Is there a gap in a qutrit chain with the move 10 ↔ 20?

Each site of an infinite chain has the states |0⟩, |1⟩, |2⟩, and H = Σhᵢ, where hᵢ acts on 2 consecutive sites as P₁ + P₂, with orthogonal projectors on
P₁: |10⟩ − 2|20⟩
P₂: |22⟩
Bound Δ, the infimum of the positive spectrum over all finite defects and domain walls between zero-energy states.

All bounds are rounded outwards (lower ones down, upper ones up). The percentage width comes from the printed bounds.

The moves conserve the count N(1) + N(2). Up to period 3, the repeating patterns on which no term acts are 0, 1, 12 and 112.

Upper bounds. H maps a finite defect in such patterns only to other shapes and positions of it, and any positive level among these is at least Δ. A search of thousands of defects for low levels gave these examples:
- …000 221 000… and …000 222 000… form a closed class, which stays in place. On it 5H = [[6,−2], [−2,14]]. Here the lowest level is (10 − 2√5)/5 ≤ 1.106.
- …000 22 111… cannot move. On it H = 1.
- …000 21 000… and …000 22 000… form a closed class, which stays in place. On it 5H = [[1,−2], [−2,9]]. Here the lowest level is (5 − 2√5)/5 ≤ 0.105573.

On 3 sites, h₁+h₂ splits the strings on which it acts into connected classes:
010 020 (and 4 more with this spectrum): [[1,−2], [−2,4]]/5, eigenvalues 0, 1
022 (and 2 more with this spectrum): 1
210 220: [[1,−2], [−2,9]]/5, characteristic polynomial 5x² − 10x + 1, eigenvalues (5 − 2√5)/5, (5 + 2√5)/5
222: 2

A short certificate, checked exactly, is M = {h₁,h₂} + ΣᵢΣ_P aᵢ(P) Pᵢ ≥ 0, where h = ΣP:
projector | a₁, a₂ | 1 − Σa
P₁ | 0.01, 0.9 | 0.09
P₂ | 0.9, 0.01 | 0.09
The anticommutators have total weight 1 at distance 1, as in H², and farther terms commute and have products ≥ 0. So the translates of M add up to at most H² − 0.09H, and Δ ≥ 0.09. On each class of connected states on which a term acts, M is
010 020 (and 1 more with this spectrum): [[9,−18], [−18,36]]/50, eigenvalues 0, 9/10
022 (and 1 more with this spectrum): 1/100
100 200 (and 2 more with this spectrum): [[1,−2], [−2,4]]/500, eigenvalues 0, 1/100
210 220: [[9,−38], [−38,161]]/50, characteristic polynomial 500x² − 1700x + 1, eigenvalues (85 − 38√5)/50, (85 + 38√5)/50
221: 9/10
222: 291/100

Lower bounds. Let εₘ be the least nonzero level of m consecutive terms with open ends. Terms more than 1 apart commute, so their products are ≥ 0, and ‖h‖ ≤ 1. Squaring the block and adding its translates, as Knabe did, then gives Δ ≥ (mεₘ − 1)/(m − 1), which no length below makes positive. Gosset and Mozgunov's weights j(m + 1 − j) on the terms give (ε₇ − 1/12) at m = 7. More flexibly, a semidefinite program makes Σᵢⱼhᵢhⱼ/(m − |i − j|) − γΣhᵢ/m + Y⊗1 − 1⊗Y ≥ 0 on the block, where Y acts on the excited states of m − 1 terms, within each class of strings that they connect. Over all translates Y cancels and only distant products are missing, so H² ≥ γH and Δ ≥ γ.
m | largest matrix | εₘ ≥ | in the class of | Gosset–Mozgunov | unknowns in Y | γ | seconds
2 | 2 | 0.1055 | 210 | none | 2 | 0.105572 | 0.04
3 | 4 | 0.1055 | 0210 | none | – | not run | 0.02
4 | 4 | 0.1055 | 00210 | none | – | not run | 0.04
5 | 8 | 0.1055 | 000210 | none | – | not run | 0.1
6 | 8 | 0.1055 | 0000210 | none | – | not run | 0.5
7 | 16 | 0.1055 | 00000210 | 0.0221 | – | not run | 0.6

What mattered at m = 2. Each version of that inequality is limited by a worst block state (uncertified), whose products at distance 0, 1, … add up to about the best γ, in units of its energy.
version | % of its energy in the leading parts of h | products by distance | γ
Y = 0 | P₁: 50, P₂: 50 | 1.000, −1.789 | none
full | P₁: 50, P₂: 50 | 1.000, −0.894 | 0.105572

So 0.105572 ≤ Δ ≤ 0.105573, a width of under 0.001% of the upper bound.